A particle in a polyiamond of 36 triangles

·· ▼A ▲B ·· ▲C ·· ▲D ·· ·· ··
▼E ▲F ▼G ▲H ▼I ▲J ▼K ▲L ·· ··
▲M ▼N ▲O ▼P ▲Q ▼R ▲S ▼T ▲U ··
·· ·· ▼V ▲W ▼X ▲Y ▼Z ▲a ▼b ▲c
·· ·· ·· ▼d ▲e ▼f ▲g ▼h ▲i ▼j

These equilateral triangles of side 1 are joined along their common edges. Bound the lowest eigenvalue λ₁ of the continuum −∇² with hard walls. How fast do the bounds converge?

Bounds are rounded outwards (lower ones down, upper ones up), and the tabulated levels μ are rounded down. Gaps and errors come from the printed numbers.

The area is 9√3, so Faber–Krahn gives λ₁ ≥ 1.165. Along the three lattice directions, chord lengths ℓ are at most (5, 5, 4) in Q, R and S; (5, 4, 4) in J, T, X, Y, Z and f; (4, 4, 4) in K, L, W, d and e. Each chord costs at least π²/ℓ², |∇ψ|² is 2/3 of the three squared derivatives' sum, and no triangle, listed or not, has a smaller Σ1/ℓ² than the first, so λ₁ ≥ (2π²/3)(1/25 + 1/25 + 1/16) ≥ 0.9376.

Crouzeix–Raviart functions are linear on each triangle and match only at edge midpoints. Their lowest level μ obeys μu = 16u − 4s, where s sums u over the other edges of an edge's two triangles. By Collatz–Wielandt, the largest s/u for any positive u on the 44 inner edges bounds μ from below:

edge | u | s | s/u ≤
AB | 7 | 25 | 3.572
BG | 25 | 7 + 34 + 50 = 91 | 3.640
CI | 31 | 56 + 57 = 113 | 3.646
DK | 21 | 49 + 28 = 77 | 3.667
EF | 18 | 34 + 31 = 65 | 3.612
FG | 34 | 25 + 18 + 31 + 50 = 124 | 3.648
FN | 31 | 18 + 34 + 20 + 41 = 113 | 3.646
GH | 50 | 25 + 34 + 56 + 68 = 183 | 3.660
HI | 56 | 31 + 50 + 68 + 57 = 206 | 3.679
HP | 68 | 50 + 56 + 62 + 81 = 249 | 3.662
IJ | 57 | 31 + 56 + 49 + 74 = 210 | 3.685
JK | 49 | 21 + 57 + 74 + 28 = 180 | 3.674
JR | 74 | 57 + 49 + 86 + 80 = 272 | 3.676
KL | 28 | 21 + 49 + 33 = 103 | 3.679
LT | 33 | 28 + 60 + 32 = 120 | 3.637
MN | 20 | 31 + 41 = 72 | 3.600
NO | 41 | 31 + 20 + 62 + 38 = 151 | 3.683
OP | 62 | 68 + 41 + 38 + 81 = 228 | 3.678
OV | 38 | 41 + 62 + 36 = 139 | 3.658
PQ | 81 | 68 + 62 + 86 + 82 = 298 | 3.680
QR | 86 | 74 + 81 + 82 + 80 = 317 | 3.687
QX | 82 | 81 + 86 + 61 + 74 = 302 | 3.683
RS | 80 | 74 + 86 + 60 + 75 = 295 | 3.688
ST | 60 | 33 + 80 + 75 + 32 = 220 | 3.667
SZ | 75 | 80 + 60 + 73 + 62 = 275 | 3.667
TU | 32 | 33 + 60 + 25 = 118 | 3.688
Ub | 25 | 32 + 40 + 20 = 92 | 3.680
VW | 36 | 38 + 61 + 31 = 130 | 3.612
WX | 61 | 82 + 36 + 31 + 74 = 223 | 3.656
Wd | 31 | 36 + 61 + 16 = 113 | 3.646
XY | 74 | 82 + 61 + 73 + 56 = 272 | 3.676
YZ | 73 | 75 + 74 + 56 + 62 = 267 | 3.658
Yf | 56 | 74 + 73 + 28 + 30 = 205 | 3.661
Za | 62 | 75 + 73 + 40 + 40 = 228 | 3.678
ab | 40 | 25 + 62 + 40 + 20 = 147 | 3.675
ah | 40 | 62 + 40 + 25 + 20 = 147 | 3.675
bc | 20 | 25 + 40 + 8 = 73 | 3.650
cj | 8 | 20 + 8 = 28 | 3.500
de | 16 | 31 + 28 = 59 | 3.688
ef | 28 | 56 + 16 + 30 = 102 | 3.643
fg | 30 | 56 + 28 + 25 = 109 | 3.634
gh | 25 | 40 + 30 + 20 = 90 | 3.600
hi | 20 | 40 + 25 + 8 = 73 | 3.650
ij | 8 | 8 + 20 = 28 | 3.500

So μ ≥ 16 − 4×59/16 = 5/4, from RS, TU and de. Liu's bound 1/λ₁ ≤ 1/μ + (0.1893h)² allows for what such functions miss on triangles of side h. With h = 1 it gives λ₁ ≥ 1.196. From above, take a continuous piecewise linear ψ with these values on the lattice with h = 1/2, where dots lie on the wall:

     ·   ·   ·       ·       ·
       ·   0   ·   ·   ·   ·   ·
 ·   ·   ·   2   ·   3   ·   3   ·
   ·   1   4   6   8   9   8   6   ·
     ·   4   8  12  15  15  12   7   ·
   ·   2   6  12  16  19  18  14   8   ·
 ·   ·   ·   7  14  18  20  18  13   7   ·
           ·   8  14  18  18  15  10   5   ·
             ·   7  12  14  13  10   7   3   ·
               ·   5   7   7   7   5   3   ·
                 ·   ·   ·   ·   ·   ·   ·

With Σψ² = 6263 and Σψψ′ = 17046 over neighbouring pairs, λ₁ ≤ 32(18789 − 17046)/(18789 + 17046) ≤ 1.557. On finer meshes, the same two methods give:

h | edges | μ | lower | upper | gap/upper | time
1/2 | 196 | 1.4169 | 1.3991 | 1.5452 | 9.5% | 20 ms
1/4 | 824 | 1.450329 | 1.44563 | 1.49678 | 3.4% | 40 ms
1/8 | 3376 | 1.462768 | 1.46157 | 1.48058 | 1.3% | 0.1 s
1/16 | 13664 | 1.4676358 | 1.467334 | 1.474748 | 0.50% | 1.2 s (also bounding λ₂ to λ₅)

Given λ₂ ≥ 3.05 from the last mesh, Lehmann–Goerisch with 2689 quartic functions narrows this to 1.471011 ≤ λ₁ ≤ 1.471042.

Against λ₁ ≈ 1.471027, halving h divides the lower bound's error by 2.83, 2.69 and 2.56 in turn, and the upper bound's by 2.88, 2.70 and 2.57. The widest corners are 300°, where ψ grows as r^(3/5), so the factor should tend to 2^(6/5) = 2.30 rather than 4.